Onsager's bound for 12 line charges in an anisotropic harmonic trap

12 classical line charges (or point vortices) move in a plane: 8 of kind A (charge q = 1) and 4 of kind B (charge q = 13). A pair at distance r has the energy −qq′ ln r, and the trap gives each particle q(2x² + 3y²)/2. Enclose the lowest energy E₀.

Bounds are rounded outwards (lower ones down, upper ones up). Gaps come from the printed bounds, and shares of the gap are rounded so that they add up.

Onsager's idea is to smear each charge over a disc of radius a. By Newton's theorem that can only lower the repulsions, and it adds the self-energy q²(1/8 − ½ ln a). The result is a charged fluid, whose energy is convex in its density, so it can't lie below the fluid's equilibrium.

The fluid. A uniform ellipse with charge Q = 60 and semi-axes X, Y has the inner field 2Q(x/X, y/Y)/(X + Y). To cancel the trap it needs X(X + Y) = 60 and Y(X + Y) = 40. So (X + Y)² = 100, X = 6 and Y = 4. Its energy is Q²[3/8 − ½ ln((X + Y)/2)] = 3600[3/8 − ¼ ln(25)] = −1546.99.

Smearing also raises a particle's trap energy by (5/8)qa². The two costs are least at a² = (2/5)q, when the disc has the fluid's density, and then total q²(3/8 − ½ ln a). The table uses the unrounded a.
kind | a | cost each | cost in all
A | 0.6325 | 0.60407 | 4.83
B | 2.2804 | −6.28083 | −25.12
Subtracting (−20.29) gives E₀ ≥ −1526.70.

The best of 300 numerical descents gives −1526.70 ≤ E₀ ≤ −1525.37. Smearing adds 68.40 to each of its second moments Σqx², which the table compares with the fluid's.
axis | fluid's edge | farthest particle | fluid's moment | crystal's | smeared crystal's
x | 6.00 | 3.85 | 540.0 | 467.8 | 536.2
y | 4.00 | 2.92 | 240.0 | 174.2 | 242.6

Overlapping discs account for 6.1% of the gap (uncertified, from unrounded values): 4 AA pairs within 1.26, the closest at 1.11 (0.2%); 8 AB pairs within 2.91, the closest at 2.65 (1.9%) and 5 BB pairs within 4.56, the closest at 4.15 (4.0%). The rest is the smeared crystal's energy above the fluid's. Relative to Σq² = 684, the gap is 0.19%. Other shapes, each at its best size, do no better:
smearing | lower bound | gap
hollow rings | −1559.8 | 5.0%
Gaussian clouds | −1540.0 | 2.1%
discs of one radius, 2.135 | −1544.1 | 2.7%